Certified correlations of the spin-(2, ½, ½) Heisenberg chain of linked isosceles triangles

Each cell n ∈ ℤ has spins aₙ, bₙ and cₙ of lengths 2, ½ and ½ (ħ = 1), and

H = Σₙ [−aₙ·bₙ − bₙ·cₙ + aₙ·cₙ + 1.5 cₙ·aₙ₊₁].

Bound the mean of O = aₙ·cₙ, averaged over n, in every ground state, and then other correlations.

Bounds, including those on probabilities, are rounded outwards (lower ones down, upper ones up). Widths and probabilities come from the printed bounds.

The spectrum of O runs from −1.5 to 1. A matrix-product state of bond dimension χ = 32 has energy at most U = −3.8935 per cell. A ground state of H is a trial state for H + tΣₙO, so if that operator's energy is at least L(t), then t⟨O⟩ ≥ L(t) − U.

For t = 1, that operator is the sum of the translates of

K = −a₁·b₁ − b₁·c₁ + 2 a₁·c₁ + 1.5 c₁·a₂.

For total spin 4, with a₁ + b₁ and a₁ + b₁ + c₁ of lengths (3/2, 2), (5/2, 2) or (5/2, 3), the matrix is [[99/20, −3√6/5, 0], [−3√6/5, −89/20, 5√2/4], [0, 5√2/4, 1]]. The lowest sectors of K begin at −3.857 for total spin 2, −4.536 for 3 and −5.170 for 4. The lowest is a root of 32λ³ − 48λ² − 858λ + 1269. So ⟨O⟩ ≥ (−5.170 + 3.8935)/1 ≥ −1.277.

For t = −0.5, take

K = −a₁·b₁ − b₁·c₁ + 0.5 a₁·c₁ + 1.5 c₁·a₂.

For total spin 4, with a₁ + b₁ and a₁ + b₁ + c₁ of lengths (3/2, 2), (5/2, 2) or (5/2, 3), the matrix is [[18/5, −3√6/10, 0], [−3√6/10, −47/20, 5√2/4], [0, 5√2/4, −1/2]]. The lowest sectors of K begin at −3.179 for total spin 2, −3.325 for 3 and −3.4763 for 4. The lowest is a root of 4λ³ − 3λ² − 51λ + 27. So ⟨O⟩ ≤ (−3.477 + 3.8935)/(−0.5) ≤ −0.833.

Averaged over translations, any state's density matrix on the consecutive sites c₁, a₂, b₂, c₂, a₃, b₃, c₃, a₄ (written c₁…a₄) has equal marginals on its first and last five spins. Minimizing the energy over all such matrices, at round values of t picked with hindsight from the optimization below, gives:

t | L(t) | ⟨O⟩
−0.2 | −3.6868 | ≤ −1.033
−0.1 | −3.7898 | ≤ −1.037
−0.05 | −3.8429 | ≤ −1.012
0.1 | −4.0075 | ≥ −1.140
0.2 | −4.1214 | ≥ −1.140
0.5 | −4.479 | ≥ −1.171

With t optimized for each side (in places only coarsely), and shown rounded, the interval closes as follows. Each row rests on separate certificates, which are not printed. Widths are fractions of the operator's spectral range.

best cluster tried of each length, by L(0) | L(0) | best t found (lower, upper) | ⟨O⟩ | width | time
a₁…a₂ | −3.960 | 0.74, −0.536 | −1.273 to −0.833 | 18% | 0.4 s
c₁…a₃ | −3.950 | 0.76, −0.488 | −1.273 to −0.890 | 15% | 0.1 s
c₁…b₃ | −3.921 | 0.487, −0.345 | −1.236 to −0.965 | 11% | 0.2 s
a₁…a₃ | −3.9001 | 0.21, −0.178 | −1.163 to −1.025 | 5.5% | 0.7 s
c₁…a₄ | −3.8969 | 0.145, −0.13 | −1.137 to −1.038 | 4.0% | 2 s

Without any U, c₁…a₄ allows −1.5 to 1; with U = −3.24999 (χ = 1), −1.494 to −0.030; with U = −3.881 (χ = 2), −1.190 to −0.976.

The same method bounds other means. The last two columns, from the density matrix that gives L(0) and from the trial state, are uncertified.

operator | spectral range | proved on c₁…a₄ | width | at L(0) | trial state
aₙ·bₙ | 2.5 | 0.929 to 0.961 | 1.3% | 0.946 | 0.947
bₙ·cₙ | 1 | −0.178 to −0.135 | 4.3% | −0.156 | −0.156
aₙ·cₙ | 2.5 | −1.137 to −1.038 | 4.0% | −1.089 | −1.085
cₙ·aₙ₊₁ | 2.5 | −1.374 to −1.313 | 2.4% | −1.345 | −1.346
bₙ·aₙ₊₁ | 2.5 | 0.899 to 0.943 | 1.8% | 0.925 | 0.916
cₙ·bₙ₊₁ | 1 | −0.252 to −0.204 | 4.8% | −0.227 | −0.228
aₙ·aₙ₊₁ | 10 | 3.759 to 3.859 | 1.0% | 3.814 | 3.781
bₙ·bₙ₊₁ | 1 | 0.236 to 0.249 | 1.3% | 0.245 | 0.246
cₙ·cₙ₊₁ | 1 | 0.188 to 0.212 | 2.4% | 0.201 | 0.194

These averages over n have consequences. The spins aₙ and bₙ add up to 3/2 with mean probability 1.5 to 2.9%. The term −bₙ·cₙ has a positive mean energy, at least 0.135. The spins aₙ and cₙ are entangled for at least some n, as −1.038 < −1, the limit for separable states. The spins cₙ and aₙ₊₁ are entangled for at least some n, as −1.313 < −1.